The best order of 5 unequal ions in a linear harmonic trap

5 classical particles move on the x axis: 1 of kind A (charge q = 1, trap energy 0.5x² − 0.1x), 1 of kind B (charge q = 1, trap energy 0.5x² − 0.5x), 2 of kind C (charge q = 1, trap energy 0.5x² − 0.2x) and 1 of kind D (charge q = 3, trap energy 1.5x² − 1.5x). A pair at distance r adds qq′/r. Find the order in the ground state, and enclose its energy E₀.

Bounds, including the cost of other orders, are rounded outwards (lower ones down, upper ones up), and the closest rival's energy down and its slack up. Percentages come from the printed bounds.

In a fixed order each pair energy is convex in x′ − x, so it lies above its tangent at trial positions, a constant force qq′/r². The particles then decouple. With G the net force on one from the others and the linear term, minimizing kx²/2 − Gx, where k = q, gives E ≥ E_trial − Σ (kx − G)²/(2k) for that whole order. Take ACCDB at −1.9, −1, −0.2, 1, 2.4. For each later particle, a row gives the distance, the pair energy and the force on that particle.
A₁ | 0.9, 1.111, 1.235 | 1.7, 0.588, 0.346 | 2.9, 1.034, 0.357 | 4.3, 0.233, 0.054
C₂ | 0.8, 1.25, 1.563 | 2, 1.5, 0.75 | 3.4, 0.294, 0.087
C₃ | 1.2, 2.5, 2.083 | 2.6, 0.385, 0.148
D₄ | 1.4, 2.143, 1.531
particle | G | kx | slack
A₁ | −1.892 | −1.9 | 3.2×10⁻⁵
C₂ | −0.965 | −1 | 0.00061
C₃ | −0.122 | −0.2 | 0.0030
D₄ | 3.159 | 3 | 0.0042
B₅ | 2.32 | 2.4 | 0.0032
The rows' pair energies sum to 2.966 + 3.044 + 2.885 + 2.143, and the trap adds 4.435. The minimum for ACCDB is therefore in [15.461, 15.473].

trial for ACCDB | lower | upper | gap/E₀
equal spacing 1.1 from −2.1, matched to the equilibrium | 13.4 | 16.0 | 17%
equilibrium rounded to 0.1 | 15.461 | 15.473 | 0.078%
equilibrium rounded to 0.01 | 15.4660 | 15.4684 | 0.016%
equilibrium rounded to 0.001 | 15.4681387 | 15.4681453 | 4.3×10⁻⁵%

The closest rival, CACDB, taken at −1.9, −1, −0.2, 1, 2.4, has the unbalanced forces 0.109, −0.064, 0.077, 0.159, −0.081, so it can't go below its energy less its slack, 15.5629 − 0.0185 = 15.5444. Certifying all 60 orders at their equilibria, in interval arithmetic, took 0.04 s. The table has the lowest 14 and the highest two.
rank | order | spacings | E, at least
1 | ACCDB | 0.91, 0.80, 1.20, 1.37 | 15.4681441
2 | CACDB | 0.88, 0.81, 1.20, 1.37 | 15.5574
3 | CCADB | 0.89, 0.79, 1.20, 1.37 | 15.637
4 | ACCBD | 0.89, 0.78, 0.78, 1.17 | 15.878
5 | ACDCB | 0.94, 1.25, 1.16, 0.93 | 15.888
6 | CACBD | 0.87, 0.78, 0.78, 1.17 | 15.966
7 | CADCB | 0.91, 1.25, 1.16, 0.93 | 15.980
8 | CCABD | 0.87, 0.77, 0.78, 1.17 | 16.044
9 | ACBCD | 0.90, 0.79, 0.73, 1.18 | 16.105
10 | ACDBC | 0.94, 1.25, 1.18, 0.86 | 16.156
11 | CABCD | 0.87, 0.79, 0.73, 1.18 | 16.193
12 | ACBDC | 0.91, 0.82, 1.15, 1.29 | 16.218
13 | CCDAB | 0.92, 1.23, 1.15, 0.94 | 16.220
14 | CADBC | 0.91, 1.25, 1.18, 0.86 | 16.249
59 | DBCAC | 1.10, 0.69, 0.72, 0.85 | 18.66
60 | DBCCA | 1.10, 0.69, 0.72, 0.83 | 18.75
The first equilibrium's energy is at most 15.4681442. So 15.4681441 ≤ E₀ ≤ 15.4681442, and the ground state is ACCDB. Any other order costs at least 0.089 more, about 0.58% of E₀.